Raising a lower bound a few operators at a time: 3 electrons in 7 orbitals of BeN at 2.10 Å

BeN, with its nuclei 2.10 Å apart along z. We keep 3 electrons in 7 localized ROHF/cc-pVDZ orbitals of the doublet, and freeze the other 8. Filled in the mean field: 1 = σ(Be–N). Half filled: 2 = py(N). Empty: 3 = px(Be), 4 = σ*(Be–N), 5 = outer σ(Be–N), 6 = outer πy(Be–N), 7 = outer σ′(Be–N). Outer orbitals lie beyond the valence shells.

Let a_p and b_p remove an up and a down electron from orbital p, and E_pq = a_p†a_q + b_p†b_q. Then H = Σ h_pq E_pq + ½ Σ (pq|rs) (E_pq E_rs − δ_qr E_ps) is defined by these rounded integrals, with h_pq = h_qp and (pq|rs) = (qp|rs) = (rs|pq). Any others are set to zero. That can drop small repulsion integrals. With that and the rounding, this H is only a model of the active space. Energies are in millihartree.
h11 = −1021, h22 = −1088, h33 = −750, h44 = −987, h55 = −257, h66 = −118, h77 = −259, h14 = 140, h15 = 95, h17 = 9, h26 = 56, h45 = −9, h47 = 13, h57 = −155
(11|11) = 353, (11|22) = 308, (11|33) = 333, (11|44) = 337, (11|55) = 264, (11|66) = 295, (11|77) = 259, (22|22) = 673, (22|33) = 240, (22|44) = 576, (22|55) = 263, (22|66) = 525, (22|77) = 388, (33|33) = 359, (33|44) = 267, (33|55) = 254, (33|66) = 244, (33|77) = 224, (44|44) = 612, (44|55) = 279, (44|66) = 467, (44|77) = 389, (55|55) = 236, (55|66) = 250, (55|77) = 231, (66|66) = 448, (66|77) = 340, (77|77) = 311
(12|12) = 10, (13|13) = 58, (14|14) = 87, (15|15) = 31, (16|16) = 10, (17|17) = 19, (24|24) = 30, (26|26) = 117, (27|27) = 12, (34|34) = 18, (35|35) = 12, (45|45) = 27, (46|46) = 13, (47|47) = 59, (57|57) = 50, (67|67) = 23
(11|15) = −60, (11|17) = −25, (11|26) = −27, (11|47) = −42, (11|57) = 11, (22|14) = −149, (22|15) = −35, (22|17) = 17, (22|26) = −164, (22|45) = 47, (22|47) = −112, (22|57) = −94, (33|14) = 38, (33|15) = −54, (33|17) = −21, (33|26) = −13, (33|45) = −9, (33|47) = −25, (33|57) = 27, (44|14) = −151, (44|15) = −49, (44|17) = 16, (44|26) = −144, (44|45) = 54, (44|47) = −127, (44|57) = −91, (55|15) = −32, (55|17) = −8, (55|26) = −28, (55|47) = −27, (55|57) = −12, (66|14) = −96, (66|15) = −34, (66|17) = 9, (66|26) = −109, (66|45) = 32, (66|47) = −81, (66|57) = −64, (77|14) = −71, (77|15) = −24, (77|26) = −61, (77|45) = 15, (77|47) = −55, (77|57) = −56
(12|24) = −14, (13|34) = 29, (14|17) = −16, (14|26) = 56, (14|45) = −29, (14|47) = 42, (14|57) = 52, (15|17) = 9, (15|26) = 14, (15|47) = 20, (17|26) = −20, (17|45) = 15, (17|47) = −13, (17|57) = −10, (24|46) = −13, (24|67) = 12, (26|45) = −34, (26|47) = 62, (26|57) = 37, (27|46) = 8, (45|47) = −31, (45|57) = −9, (47|57) = 22, (56|67) = −8

E₀ is the lowest energy of this finite-basis H for 3 electrons with total spin 1/2. ⟨H⟩ is linear in the moments γ_pq = ⟨E_pq⟩ and Γ(pq|rs) = ⟨E_pq E_rs⟩ − δ_qr γ_ps, the spin-free one- and two-electron reduced density matrices (RDMs). As H is real, we can take the state to be real, with γ_pq = γ_qp and Γ(pq|rs) = Γ(rs|pq) = Γ(qp|sr). Minimizing ⟨H⟩ over all values of the moments that meet a chosen set of necessary conditions is a semidefinite program, and gives a lower bound (the variational 2-RDM method, or bootstrap).

Our operators are the excitations E_pq, the triplet excitations M_pq = √6 b_p†a_q, the singlet pairs S_pq = b_q a_p + b_p a_q, the triplet pairs T_pq = √6 a_q a_p, the hole pairs S† and T†, and c_p = √2 a_p and c†. The square roots only clear fractions. Averaging a state over all directions of its spin leaves γ and Γ unchanged, so we always do so, for trial states too. Then γ and Γ determine the averages of our operators' products. Normal ordering gives
⟨S_pq†S_rs⟩ = Γ(pr|qs) + Γ(ps|qr)
⟨T_pq†T_rs⟩ = Γ(pr|qs) − Γ(ps|qr)

The N-representability conditions that we impose are:
- Sum rules, two for the number of electrons and one for the total spin: Σ γ_pp = 3, Σ_r Γ(pq|rr) = 2γ_pq and Σ Γ(pq|qp) = 0.
- Box bounds: 0 ≤ γ_pp ≤ 2, 0 ≤ Γ(pp|qq) ≤ 4, and any other γ is within ±1 and Γ within ±2.
- ⟨A†A⟩ ≥ 0 for each single operator A above.
- The square O†O has ⟨O†O⟩ ≥ 0 for every real combination O of the operators in a chosen basis, so that their moment matrix ⟨A†B⟩ is positive semidefinite. It has a block for each type of operator, and the constant 1 counts as type E. Complete blocks give the P (S, T), Q (S†, T†) and G (E, M) conditions.

This H is small enough to diagonalize, so we do that first. To make a trial state, we take the main kets of the exact lowest state, and optimize and round their amplitudes. This trial state, which we don't normalize, gives an upper bound. In its kets, pq creates the singlet pair a_p†b_q† + a_q†b_p†, pp creates a_p†b_p†, and a lone p creates a_p†.
ψ = 100|11 2⟩ − 12|33 2⟩ − 11|44 2⟩ + 8|12 4⟩ − 5|14 6⟩ − 2|44 6⟩ − 2|55 2⟩ + |11 6⟩ + |12 7⟩ − |15 6⟩ + |17 6⟩ + |45 2⟩ − |46 1⟩ − |57 2⟩ − |77 2⟩
Its energy is U ≈ −2195.894, and its correlation energy, counted from its first ket, is 25. The orbitals hold 1.93, 1.00, 0.03, 0.04, 0.00, 0.00 and 0.00 electrons. By the gap we mean U minus the lower bound, and by a gain or loss a rise or fall of the lower bound. We also solve with complete blocks beforehand, and use that bound and E₀ to judge our progress and decide when to stop.

We start from 148 operators, and add 5 by a quick search that, after each solve, takes the candidate with the highest estimated gain per operator. That gives this basis:
Complete blocks: E, M, S†, T†
Block S: S11, S22, S33, S44, S66
The bound is then −2209.41.

At each step we look for single operators or small groups that would rule out the current minimizer, and shortlist them, mainly by cheap estimates that use ψ. We try each candidate by solving again, and keep the one that raises the bound most per operator. Those that we show or work through are picked afterwards: the winner, and a sample that favours large gains and violations. Choices are made before rounding, and ties or very near ties are broken arbitrarily. Gains, losses and computed bounds follow from the rounded gaps, so a very small gain or loss shows as zero. Moments, matrix entries, weights and other diagnostics are each rounded from unrounded values, so they can disagree in the last digits, or show as zero when small. Numbers are computed in floating point unless they are called proved. Proved bounds are rounded outwards, and the windows between them come from the printed numbers, as do percentages. By the minimizer we mean the optimal moments, taken near their analytic centre if they aren't unique.

The dual solution is a certificate: it writes ⟨H⟩ as the bound plus nonnegative terms, such as weighted squares. A term's slack is its value in ψ, so the slacks add up to the gap and show where the bound, or ψ, falls short. In a tight certificate, an operator's square can therefore have a large weight only if the operator nearly annihilates ψ. A certificate's split into squares isn't unique, so squares that we quote in different places can come from different splits. If a square averages to −v at the minimizer, forcing it up to zero should raise the bound by about kv²/2, where k is its stiffness. A new operator often gains more than that, since it allows other squares too. One extra solve gives the stiffness of every square: 1/k = gᵀ(∇²Φ)⁻¹g, where g is the gradient of that average with respect to the independent moments, and Φ = −μ Σ log det is the interior-point solver's barrier, summed over the blocks and scalar inequalities, at the central path's point with μ = gap/200.

Step 1. The gap is 13.52. We try 14 candidates, and show 8.
Slack in each block or other part of the certificate, leaving out any that rounds to zero: box bounds 0.2, single operators 0.9, E 7.6, M 3.9, S 0.8, S† 0.1.
(a) The minimizer has Γ(44|66) = 0 (0.005 in ψ), Γ(46|64) = 0 (−0.004 in ψ; coefficient 13 in ⟨H⟩, counting every term with this moment), Γ(14|26) = −0.104 (−0.085 in ψ; coefficient 112 in ⟨H⟩), Γ(11|22) = 1.82, Γ(12|21) = −0.84 and Γ(16|24) = 0.052. For O = T46 + 0.06 T12,
⟨O†O⟩ = [Γ(44|66) − Γ(46|64)] + 0.0036[Γ(11|22) − Γ(12|21)] + 0.12[Γ(14|26) − Γ(16|24)] = 0.0000 + 0.0096 − 0.0187 = −0.0091, against 0.0014 in ψ.
Adding T12 and T46 would give the enlarged matrix the lowest eigenvalue −0.0091, whose eigenvector's square has stiffness 11000, which suggests a gain of 0.46. They gain 0.49.
(b) The minimizer has Γ(27|27) = −0.048 (0.00 in ψ; coefficient 12 in ⟨H⟩), Γ(22|22) = 0 and Γ(77|77) = 0.00. For O = S22 + S77,
⟨O†O⟩ = 2Γ(22|22) + 2Γ(77|77) + 4Γ(27|27) = 0.000 + 0.000 − 0.192 = −0.192, against less than 0.001 in ψ.
Adding S77 would give eigenvalue −0.11 and stiffness 120, so we expect 0.73. It gains 1.09.
Gains from other candidates: S14 → 1.07; S17 → 0.28; S45 → 0.03; S47 → 0.33; S55 → 0.76; T14 and T17 → 0.88.
We keep S77, which takes a singlet pair from outer σ′(Be–N). Since S77 takes an electron from the nearly empty outer σ′(Be–N), it nearly annihilates ψ, and its square averages to only 0.0004 there. The new certificate has S77 in the square of S77 + 0.6 S44 + 0.31 S33 + 0.17 S11 + …, with weight 21, and its cross terms with S77 supply 14 of the coefficient 19 of Γ(17|17) in ⟨H⟩.

Step 2. The gap is 12.43. We try 13 candidates, and show 9.
(a) The minimizer has Γ(35|35) = −0.016 (0.005 in ψ; coefficient 12 in ⟨H⟩), Γ(13|13) = −0.27 (−0.23 in ψ; coefficient 58 in ⟨H⟩), Γ(15|15) = −0.07 (−0.04 in ψ; coefficient 31 in ⟨H⟩), Γ(11|11) = 1.76, Γ(33|33) = 0.044 and Γ(55|55) = 0. For O = S55 + 0.9 S33 + 0.2 S11,
⟨O†O⟩ = 2Γ(55|55) + 1.62Γ(33|33) + 0.08Γ(11|11) + 3.6Γ(35|35) + 0.8Γ(15|15) + 0.72Γ(13|13) = 0.000 + 0.071 + 0.141 − 0.058 − 0.056 − 0.194 = −0.096, against 0.020 in ψ.
Adding S55 would give eigenvalue −0.074 and stiffness 100, so we expect 0.27. It gains 0.64.
(b) The minimizer has Γ(14|44) = 0.042 (0.010 in ψ; coefficient −302 in ⟨H⟩), Γ(13|43) = −0.025 (0.009 in ψ; coefficient 58 in ⟨H⟩), Γ(34|34) = 0.042 (0.025 in ψ; coefficient 18 in ⟨H⟩), Γ(11|44) = 0.08, Γ(14|41) = −0.02 and Γ(44|44) = 0.05. For O = S14 − 0.9 S44 + 0.8 S33,
⟨O†O⟩ = [Γ(11|44) + Γ(14|41)] + 1.62Γ(44|44) + 1.28Γ(33|33) − 3.6Γ(14|44) + 3.2Γ(13|43) − 2.88Γ(34|34) = 0.060 + 0.081 + 0.056 − 0.151 − 0.080 − 0.121 = −0.155, against 0.008 in ψ.
Adding S14 would give eigenvalue −0.083 and stiffness 240, so we expect 0.83. It gains 1.04.
Gains from other candidates: S15 → 0.03; S45 → 0.05; S47 → 0.42; T12, T16 and T24 → 0.54; T12, T24 and T46 → 0.43; T12 and T46 → 0.43; T14 and T17 → 0.91.
We keep S14, which takes a singlet pair from σ(Be–N) and σ*(Be–N). The new certificate has S14 in the square of S44 − 0.94 S14 − 0.82 S33 + 0.36 S77 + …, with weight 11, and its cross terms with S14 supply 33 of the coefficient 58 of Γ(13|43) in ⟨H⟩.

Step 3. The gap is 11.39. We try 12 candidates, and show 8.
Terms with most slack, taking at most one from each block: the square of E26 + 0.89 E14 + 0.67 E47 + 0.61 E33 + … with weight 131 has 3.3; the square of M26 + 0.47 M14 + 0.22 M77 − 0.22 M17 + … with weight 50 has 1.2.
The off-diagonal moments that lower the minimizer's energy most, relative to ψ, are Γ(14|14) = −0.28 (−0.21 in ψ; coefficient 87 in ⟨H⟩), Γ(14|44) = 0.027 (0.010 in ψ; coefficient −302 in ⟨H⟩) and Γ(13|13) = −0.29 (−0.23 in ψ; coefficient 58 in ⟨H⟩).
The minimizer has Γ(12|52) = 0.0034 (0.0000 in ψ; coefficient 0 in ⟨H⟩), Γ(11|55) = 0.0007, Γ(15|51) = 0.0007 and Γ(22|22) = 0.0024. For O = S15 − 0.8 S22,
⟨O†O⟩ = [Γ(11|55) + Γ(15|51)] + 1.28Γ(22|22) − 3.2Γ(12|52) = 0.0014 + 0.0031 − 0.0109 = −0.0064, against 0.00038 in ψ.
Adding S15 would give eigenvalue −0.0065 and stiffness 710, so we expect 0.01. It gains 0.04.
Other candidates:
add | lowest eigenvector of the enlarged matrix | eigenvalue −v | eigenvector's square in ψ | k | kv²/2 | gain
S17 | 0.7 S17 − 0.5 S33 − 0.4 S22 − 0.2 S14 + … | −0.0057 | 0.0067 | 1400 | 0.02 | 0.08
S26 | 0.7 S33 − 0.7 S26 + 0.2 S44 + 0.1 S11 + … | −0.021 | 0.0045 | 110 | 0.02 | 0.03
S47 | 0.7 S47 − 0.6 S33 − 0.4 S44 − 0.2 S22 + … | −0.027 | 0.0076 | 550 | 0.20 | 0.65
S55 | 0.7 S55 + 0.5 S33 + 0.4 S44 + 0.2 S11 + … | −0.069 | 0.010 | 220 | 0.52 | 0.61
T12, T16, T24 | 0.9 T16 + 0.4 T24 − 0.05 T12 | −0.010 | 0.0013 | 4300 | 0.22 | 0.45
T12, T16, T46 | 0.9 T46 − 0.4 T16 + 0.06 T12 | −0.011 | 0.0002 | 7200 | 0.44 | 0.72
T12, T46 | T46 + 0.06 T12 | −0.0089 | 0.0013 | 12000 | 0.48 | 0.48
We keep S47, which takes a singlet pair from σ*(Be–N) and outer σ′(Be–N). Since S47 takes an electron from the nearly empty outer σ′(Be–N), it nearly annihilates ψ, and its square averages to about 0 there. The new certificate has S47 in the square of S47 − 0.51 S44 − 0.33 S33 − 0.11 S11 + …, with weight 43, and its cross terms with S47 supply −19 of the coefficient −32 of Γ(14|17) in ⟨H⟩.

Step 4. The gap is 10.74. We try 12 candidates, and show 7.
The minimizer has Γ(44|66) = 0 (0.005 in ψ) and Γ(46|64) = 0 (−0.004 in ψ; coefficient 13 in ⟨H⟩). For A = T46, B = T56 and C = T12,
⟨A†A⟩ = Γ(44|66) − Γ(46|64) = 0
⟨A†B⟩ = Γ(45|66) − Γ(46|65) = −0.001, ⟨B†B⟩ = Γ(55|66) − Γ(56|65) = 0.00
⟨A†C⟩ = Γ(14|26) − Γ(16|24) = −0.16, ⟨B†C⟩ = Γ(15|26) − Γ(16|25) = −0.04, ⟨C†C⟩ = Γ(11|22) − Γ(12|21) = 2.76
So O = A + 0.3B + 0.06C has ⟨O†O⟩ = −0.011, against 0.0013 in ψ.
Adding T12, T46 and T56 would give eigenvalue −0.010 and stiffness 5900, so we expect 0.30. They gain 0.53.
Other candidates:
add | eigenvector | −v | in ψ | k | kv²/2 | gain
S15 | 0.7 S15 + 0.5 S33 − 0.4 S22 − 0.2 S66 + … | −0.0069 | 0.0020 | 850 | 0.02 | 0.05
S17 | 0.7 S17 + 0.6 S33 − 0.4 S22 + 0.2 S14 + … | −0.0052 | 0.00010 | 2300 | 0.03 | 0.12
S26 | 0.7 S33 − 0.6 S26 + 0.2 S44 − 0.1 S22 + … | −0.019 | 0.0037 | 110 | 0.02 | 0.07
S55 | 0.7 S55 + 0.5 S33 + 0.4 S44 + 0.2 S11 + … | −0.060 | 0.0086 | 220 | 0.40 | 0.57
T12, T46 | T46 + 0.06 T12 | −0.0092 | 0.0013 | 12000 | 0.51 | 0.48
T14, T17 | 0.9 T17 − 0.4 T14 | −0.010 | 0.0015 | 2200 | 0.11 | 0.45
We keep S55, which takes a singlet pair from outer σ(Be–N). The new certificate has S55 in the square of S55 + 0.39 S77 − 0.32 S47 + 0.1 S11 + …, with weight 27, and its cross terms with S55 supply 11 of the coefficient 31 of Γ(15|15) in ⟨H⟩.

Step 5. The gap is 10.17. We try 12 candidates, and show 9.
(a) The minimizer has Γ(24|42) = −0.044 (−0.018 in ψ; coefficient 30 in ⟨H⟩), Γ(14|62) = 0.018 (0.009 in ψ; coefficient 112 in ⟨H⟩), Γ(11|66) = 0, Γ(12|64) = −0.003, Γ(16|61) = 0 and Γ(22|44) = 0.044. For O = S16 − S24,
⟨O†O⟩ = [Γ(11|66) + Γ(16|61)] + [Γ(22|44) + Γ(24|42)] − 2[Γ(12|64) + Γ(14|62)] = 0.000 + 0.000 − 0.030 = −0.030, against 0.0076 in ψ.
Adding S16 and S24 would give eigenvalue −0.015 and stiffness 6700, so we expect 0.75. They gain 1.23, though neither helps alone.
(b) The minimizer has Γ(44|66) = 0 (0.005 in ψ) and Γ(46|64) = 0 (−0.004 in ψ; coefficient 13 in ⟨H⟩). For A = T46, B = T16 and C = T12,
⟨A†A⟩ = Γ(44|66) − Γ(46|64) = 0
⟨A†B⟩ = Γ(14|66) − Γ(16|64) = 0.003, ⟨B†B⟩ = Γ(11|66) − Γ(16|61) = 0
⟨A†C⟩ = Γ(14|26) − Γ(16|24) = −0.16, ⟨B†C⟩ = Γ(11|26) − Γ(12|61) = 0.03, ⟨C†C⟩ = Γ(11|22) − Γ(12|21) = 2.76
So O = A − 0.4B + 0.06C has ⟨O†O⟩ = −0.013, against 0.0002 in ψ.
Adding T12, T16 and T46 would give eigenvalue −0.011 and stiffness 7600, so we expect 0.46. They gain 0.68.
Gains from other candidates: S12 and S24 → 0.84; S15 → 0.07; S17 → 0.14; S26 → 0.06; S45 → 0.07; S57 → 0.25; T12 and T46 → 0.47.
We keep S16 and S24.

Step 6. The gap is 8.94. We try 16 candidates.
Slack by part: single operators 0.6, E 4.7, M 2.6, S 0.9, S† 0.1.
As a check, we then solve for each operator not yet in block S, with these gains: S12 → 0.80; S13 → 0.00; S15 → 0.09; S17 → 0.17; S23 → 0.00; S25 → 0.00; S26 → 0.08; S27 → 0.01; S34 → 0.00; S35 → 0.00; S36 → 0.00; S37 → 0.00; S45 → 0.07; S46 → 0.01; S56 → 0.01; S57 → 0.26; S67 → 0.18.
The best of these is also the best of our candidates. We keep S12, which takes a singlet pair from σ(Be–N) and py(N). To see why S24 and S12 go together, note that S24|12 4⟩ = S12|11 2⟩. These kets have amplitudes 8 and 100 in ψ, so they cancel in S24 − 0.08 S12. Its square averages to 0.0091 in ψ, against 0.018 for S24 alone. The new certificate has S12 in the square of S16 − 0.63 S24 + 0.05 S12, with weight 113, and its cross terms with S12 supply −7.9 of the coefficient −28 of Γ(12|24) in ⟨H⟩.

Step 7. The gap is 8.14. We try 15 candidates, and show 6.
Off the diagonal, the energy is lowered most by Γ(14|14) = −0.27 (−0.21 in ψ; coefficient 87 in ⟨H⟩), Γ(14|44) = 0.028 (0.010 in ψ; coefficient −302 in ⟨H⟩) and γ14 = −0.086 (−0.067 in ψ; coefficient 280 in ⟨H⟩).
Gains from some candidates: S46 → 0.23; S57 → 0.25; T12, T16 and T24 → 0.69; T12, T16, T24 and T46 → 1.05; T12 and T46 → 0.43; T14 and T17 → 0.44.
A larger group can help where its members can't. So when progress is slow, we may also add many of a block's operators at once, and repeatedly drop those that the certificate needs least. Of the groups along the way that are small enough for one step (never over 14) and keep over 15% of the gain that the pruning starts with, we take the one that gains most per operator. Blocks that are hardly violated or lack fewer than four operators are left out. A dash means that the operators added gain too little to be worth pruning, or that pruning left no such group.
block | lowest eigenvalue if complete | missing operators | gain from all | group left by pruning | its gain | per operator
S | −0.019 | 16 | 2.03 | S13, S34 | 0.87 | 0.44
T | −0.021 | 21 | 2.24 | T12, T14, T16, T17, T24, T46 | 1.45 | 0.24
We keep S13 and S34.

Step 8. The gap is 7.27. We try 17 candidates, and show 9.
The minimizer has Γ(26|45) = 0.004 (0.001 in ψ; coefficient −68 in ⟨H⟩) and Γ(14|62) = 0.014 (0.009 in ψ; coefficient 112 in ⟨H⟩). For A = S56, B = S16, C = S24 and D = S12,
⟨A†A⟩ = Γ(55|66) + Γ(56|65) = 0
⟨A†B⟩ = Γ(15|66) + Γ(16|65) = 0, ⟨B†B⟩ = Γ(11|66) + Γ(16|61) = 0.0029
⟨A†C⟩ = Γ(25|46) + Γ(26|45) = 0.0015, ⟨B†C⟩ = Γ(12|64) + Γ(14|62) = 0.0065, ⟨C†C⟩ = Γ(22|44) + Γ(24|42) = 0.0191
⟨A†D⟩ = Γ(15|26) + Γ(16|25) = −0.007, ⟨B†D⟩ = Γ(11|26) + Γ(12|61) = 0.019, ⟨C†D⟩ = Γ(12|24) + Γ(14|22) = 0.105, ⟨D†D⟩ = Γ(11|22) + Γ(12|21) = 0.97
So O = A + 0.6B − 0.6C + 0.06D has ⟨O†O⟩ = −0.0021, against 0.00062 in ψ.
Adding S56 would give eigenvalue −0.0012 and stiffness 2000, so we expect less than 0.01. It gains 0.00.
Other candidates:
add | eigenvector | −v | in ψ | k | kv²/2 | gain
S17 | 0.7 S17 + 0.5 S33 − 0.4 S22 + 0.3 S14 + … | −0.0068 | 0.00012 | 1500 | 0.03 | 0.10
S25 | 0.7 S25 + 0.6 S16 − 0.4 S24 + 0.04 S12 | −0.0018 | 0.00088 | 1000 | <0.01 | 0.01
S26 | 0.6 S26 − 0.5 S44 + 0.5 S14 + 0.2 S33 + … | −0.012 | 0.0006 | 470 | 0.03 | 0.11
S45 | 0.7 S45 + 0.5 S33 + 0.4 S22 + 0.3 S44 + … | −0.0092 | 0.0029 | 120 | 0.01 | 0.05
S46 | 0.8 S46 − 0.6 S24 + 0.1 S16 + 0.1 S12 | −0.011 | 0.0020 | 2400 | 0.15 | 0.29
S57 | 0.7 S57 + 0.5 S14 − 0.4 S44 + 0.1 S33 + … | −0.011 | 0.0007 | 1000 | 0.06 | 0.27
S67 | 0.8 S67 + 0.6 S24 − 0.3 S16 − 0.06 S12 | −0.0083 | 0.0016 | 1400 | 0.05 | 0.14
T12, T46 | T46 + 0.05 T12 | −0.0073 | 0.0011 | 11000 | 0.29 | 0.38
We keep S46, which takes a singlet pair from σ*(Be–N) and outer πy(Be–N).

Step 9. The gap is 6.98. We try 16 candidates, and show 9.
Terms with most slack: the square of E26 + 0.89 E14 + 0.59 E33 + 0.51 E11 + … with weight 131 has 2.1; the square of M26 − 0.47 M14 − 0.21 M44 + 0.14 M77 + … with weight 52 has 0.5; the square of S33 + 0.68 S44 + 0.4 S77 + 0.38 S55 + … with weight 38 has 0.45.
add | eigenvector | −v | in ψ | k | kv²/2 | gain
S17 | 0.7 S17 + 0.6 S33 − 0.3 S22 + 0.2 S14 + … | −0.0067 | 0.00032 | 2000 | 0.04 | 0.10
S26 | 0.6 S26 − 0.5 S44 + 0.4 S14 + 0.4 S33 + … | −0.014 | 0.0003 | 320 | 0.03 | 0.10
S27 | 0.7 S27 + 0.6 S16 − 0.3 S46 − 0.2 S24 + … | −0.0012 | 0.00024 | 4600 | <0.01 | 0.03
S37 | 0.7 S37 + 0.7 S13 + 0.3 S34 | −0.0013 | 0 | 1900 | <0.01 | 0.01
S45 | 0.7 S45 + 0.5 S33 + 0.4 S44 + 0.2 S22 + … | −0.010 | 0.0036 | 220 | 0.01 | 0.07
S57 | 0.7 S57 + 0.5 S14 − 0.4 S44 + 0.2 S33 + … | −0.010 | 0.0007 | 1000 | 0.05 | 0.27
S67 | 0.8 S67 + 0.5 S24 − 0.3 S16 − 0.2 S46 + … | −0.0092 | 0.0010 | 1700 | 0.07 | 0.19
T12, T46 | T46 + 0.06 T12 | −0.0091 | 0.0013 | 11000 | 0.46 | 0.43
T14, T17 | 0.9 T17 − 0.4 T14 | −0.0085 | 0.0016 | 3000 | 0.11 | 0.45
We keep S57, which takes a singlet pair from outer σ(Be–N) and outer σ′(Be–N). Note that S57|57 2⟩ = S11|11 2⟩. These kets have amplitudes −1 and 100 in ψ, so they cancel in S57 + 0.01 S11. Its square averages to less than 0.0000001 in ψ, against 0.00038 for S57 alone. The new certificate has S57 in the square of S57 + 0.22 S77 + 0.2 S14 + 0.023 S11 + …, with weight 68, and its cross terms with S57 supply 27 of the coefficient 30 of Γ(17|45) in ⟨H⟩.

Step 10. The gap is 6.71. We try 34 candidates, and show 9.
add | eigenvector | −v | in ψ | k | kv²/2 | gain
S26 | 0.7 S26 + 0.5 S33 − 0.5 S44 + 0.4 S14 + … | −0.017 | 0.0002 | 230 | 0.03 | 0.11
S45 | 0.7 S45 + 0.4 S33 + 0.4 S44 + 0.4 S22 + … | −0.012 | 0.0028 | 120 | 0.01 | 0.10
S67 | 0.8 S67 + 0.5 S24 − 0.3 S16 − 0.2 S46 + … | −0.0084 | 0.00090 | 1800 | 0.06 | 0.16
T12, T16, T24 | 0.8 T16 + 0.6 T24 − 0.06 T12 | −0.015 | 0.0035 | 2300 | 0.26 | 0.60
T12, T46 | T46 + 0.06 T12 | −0.0091 | 0.0013 | 11000 | 0.46 | 0.40
T14, T15, T17 | 0.8 T17 − 0.4 T14 − 0.4 T15 | −0.0089 | 0.0016 | 3700 | 0.15 | 0.58
T14, T17 | 0.9 T17 − 0.4 T14 | −0.0076 | 0.0016 | 3100 | 0.09 | 0.44
T16, T27 | 0.9 T16 + 0.5 T27 | −0.00072 | 0.0046 | 11000 | <0.01 | 0.02
T16, T56 | 0.9 T16 + 0.4 T56 | −0.00071 | 0.0044 | 9300 | <0.01 | 0.02
We keep T14 and T17. The new certificate has T14 in the square of T17 − 0.19 T14, with weight 130, and its cross terms with T14 supply −50 of the coefficient −84 of Γ(11|47) in ⟨H⟩.

In tables, O combines the new operators, and perhaps some already in the basis, so that its square has a negative average at the minimizer.

Steps 11 to 16, showing only what we keep:
step | gap | add | O | ⟨O†O⟩ | in ψ | gain
11 | 6.27 | T12, T46 | T46 + 0.06 T12 | −0.0092 | 0.0014 | 0.41
12 | 5.86 | T16, T24 | T16 + 0.7 T24 − 0.1 T12 | −0.017 | 0.0084 | 0.43
13 | 5.43 | S26 | S26 − 0.7 S44 − 0.1 S11 | −0.015 | 0.0027 | 0.24
14 | 5.19 | S67 | S67 + 0.6 S24 | −0.015 | 0.0074 | 0.21
15 | 4.98 | T67 | T67 + 0.4 T24 | −0.0090 | 0.0070 | 0.39
16 | 4.59 | T56 | T56 + 0.5 T46 + 0.3 T24 | −0.0064 | 0.0019 | 0.15

With 21 operators added, the bound is −2200.33 and the gap is 4.44. We stop here to keep the program small.

To judge what completing one block would gain, we can add up kv²/2 over the negative eigenvectors that it would have at the last minimizer:
block | lowest eigenvalue | Σ kv²/2 | gain
S | −0.012 | 0.21 | 0.50
T | −0.0094 | 0.19 | 0.59
Completing every block, which gives all of P, Q and G, would leave a gap of 3.25. Adding the T1 and T2 conditions as well, ⟨O†O + OO†⟩ ≥ 0 for every cubic O, would leave 0.515.

To see which of the first 15 choices still matter, we take each out of the final basis in turn:
operators | gain when added | loss if removed now
S77 | 1.09 | 1.17
S14 | 1.04 | 1.46
S47 | 0.65 | 0.54
S55 | 0.57 | 0.64
S16, S24 | 1.23 | 3.02
S12 | 0.80 | 1.67
S13, S34 | 0.87 | 0.67
S46 | 0.29 | 0.32
S57 | 0.27 | 0.21
T14, T17 | 0.44 | 0.28
T12, T46 | 0.41 | 0.78
T16, T24 | 0.43 | 0.95
S26 | 0.24 | 0.31
S67 | 0.21 | 0.49
T67 | 0.39 | 0.44

The sum-of-squares certificate for the conditions that we chose, rounded to rational numbers and verified in exact arithmetic, proves E₀ ≥ −2200.33. These are some of its main squares:
weight | operator | slack
392 | E26 + 0.43 E14 − 0.36 E22 + 0.18 + … | 0.68
184 | E15 − 0.24 E33 − 0.22 E11 + 0.52 + … | 0.14
52 | E47 + 0.93 E66 + 0.87 E33 − 1.67 + … | 0.57
50 | S33 + 0.35 S44 + 0.2 S11 + 0.14 S14 + … | 0.26
17 | M14 − 0.76 M26 + 0.39 M44 + 0.35 M57 + … | 0.11
16 | S11† + 0.17 S14† + 0.13 S44† + 0.13 S33† + … | 0.19
Note that E22|11 2⟩ = |11 2⟩. So this ket of ψ is annihilated by E22 − 1. Its square averages to 0.005 in ψ, against 1.0 for E22 alone.

With the trial state, we have proved −2200.33 ≤ E₀ ≤ −2195.89, a window of 4.44, or 18% of ψ's correlation energy. Our earlier diagonalization gave E₀ ≈ −2196.27, so the lower bound is off by 4.06 and the upper by 0.38.